The second electron miniband of a GaAs/AlGaAs superlattice with seven layers in 32.5 nm

At zero in-plane momentum, an electron's envelope u(z) has H = −(d/dz) p (d/dz) + V, with p = (38.1/m) meV nm² for a relative mass m. These model layers repeat without end:

layer | material | d (nm) | V (meV) | m
1 | Al0.2Ga0.8As | 2 | 165 | 0.084
2 | GaAs | 6 | 0 | 0.067
3 | Al0.1Ga0.9As | 4 | 85 | 0.075
4 | Al0.2Ga0.8As | 1.5 | 165 | 0.084
5 | GaAs | 8 | 0 | 0.067
6 | Al0.2Ga0.8As | 3 | 165 | 0.084
7 | GaAs | 8 | 0 | 0.067

Enclose miniband 2 for all Bloch vectors, in meV.

All bounds are rounded outwards (lower ones down, upper ones up). Widths, gaps and percentages come from the printed bounds.

A free (Neumann) cut lets u jump, so it can only lower the levels. A hard (Dirichlet) one forces u = 0, and can only raise them. Neither leaves any dependence on the Bloch vector. Cutting all seven interfaces leaves boxes with levels V + p(jπ/d)², from j = 0 if free and j = 1 if hard. Here p ≈ 453.6, 569, 508, 453.6, 569, 453.6, 569 and pπ²/d² ≈ 1119, 156, 313, 1990, 87.7, 497, 87.7. Rounded outwards, the free levels start 0, 0, 0 and the hard ones 88, 88, 156.

Cutting through the middles of layers 1, 4 and 6 leaves three wells.

between layers | lowest free levels ≥ | lowest hard levels ≤
1 and 4 | 35.8 | 57.2
4 and 6 | 24.6, 113.0 | 52.3, 210.3
6 and 1 | 26.8, 114.8 | 50.0, 201.2

Sorted, these put miniband 2 in [26.8, 52.3] and miniband 3 above 35.8, which doesn't separate them.

Each level is certified by a count. A layer's solution with end values u and w gives ⟨H − E⟩ = a(u² + w²) − 2buw, where q = √(|E − V|/p), a = pq cot qd and b = pq/sin qd (hyperbolic if E < V). Adding these forms gives an exact Schur complement, a cyclic matrix in which neighbouring interfaces couple by −b (the last by +b if u is antiperiodic). So the levels below E number Σ ⌊qd/π⌋, over layers with E > V, plus that matrix's negative pivots (Wittrick–Williams).

By Floquet theory the bottom of miniband 2 is the second antiperiodic level. At E = 35.5, with p and q unrounded in the later columns:

layer | E − V | q | qd | a | b
1 | −129.5 | 0.5343 | 1.069 | 307.19 | 188.75
2 | 35.5 | 0.2499 | 1.499 | 10.20 | 142.45
3 | −49.5 | 0.3122 | 1.249 | 187.02 | 99.15
4 | −129.5 | 0.5343 | 0.801 | 364.52 | 272.28
5 | 35.5 | 0.2499 | 1.999 | −64.83 | 156.17
6 | −129.5 | 0.5343 | 1.603 | 262.83 | 101.69
7 | 35.5 | 0.2499 | 1.999 | −64.83 | 156.17

From the interface before layer 1, the diagonal is 242.36, 317.39, 197.22, 551.54, 299.69, 198.00, 198.00 and the corner entry 156.17. These rounded entries have pivots 242, 170, 78.1, 426, 126, 3.7, −215, of the same signs as the exact ones, so the count is 0 + 1 = 1 and the bottom is above 35.5.

The top of miniband 2 is the second periodic level. At E = 39.6:

layer | E − V | q | qd | a | b
1 | −125.4 | 0.5258 | 1.052 | 304.81 | 189.81
2 | 39.6 | 0.2639 | 1.583 | −1.88 | 150.07
3 | −45.4 | 0.2989 | 1.196 | 182.45 | 101.12
4 | −125.4 | 0.5258 | 0.789 | 362.63 | 273.17
5 | 39.6 | 0.2639 | 2.111 | −90.02 | 174.99
6 | −125.4 | 0.5258 | 1.577 | 259.74 | 102.89
7 | 39.6 | 0.2639 | 2.111 | −90.02 | 174.99

From the interface before layer 1, the diagonal is 214.79, 302.93, 180.57, 545.08, 272.61, 169.72, 169.72 and the corner entry −174.99. These rounded entries have pivots 215, 135, 14.0, −186, 674, 124, −10.6, of the same signs as the exact ones, so the count is 0 + 2 = 2 and the top is below 39.6.

Bisecting on the same count gives the levels for each choice of cut:

cut at | bottom ≥ | top ≤ | excess over the last row's width | time
every interface | 0 | 88 | 2106% | –
every barrier | 26.8 | 52.3 | 539% | 0.4 s
middle of layer 1 only | 34.7 | 46.1 | 186% | 0.1 s on average
middle of layer 2 only | 35.21 | 40.68 | 37% | –
middle of layer 3 only | 35.43 | 39.63 | 5.3% | –
middle of layer 4 only | 33.3 | 45.6 | 208% | –
middle of layer 5 only | 34.5 | 50.1 | 291% | –
middle of layer 6 only | 32.46 | 40.52 | 102% | –
middle of layer 7 only | 31.5 | 45.5 | 251% | –
no cut | 35.59 | 39.58 | – | 0.1 s

The free cut in layer 6 loses about 3.1 at the bottom. Adding γu² just after it and subtracting γu² just before it changes nothing in the uncut crystal, but makes the bound 35.04 at γ = −170, 35.59 at γ = −350 and 35.15 at γ = −690 meV nm. These γ are chosen from the uncut crystal's edge state, as about half, once and twice its p(du/dz)/u ≈ −347 there.

With no cut, the bottom is also at most 35.60 and the top at least 39.57, so the width lies in [3.97, 3.99]. Miniband 1 ends in [31.37, 31.38], so the gap below lies in [4.21, 4.23]. Miniband 3 starts in [50.10, 50.11], so the gap above lies in [10.52, 10.54].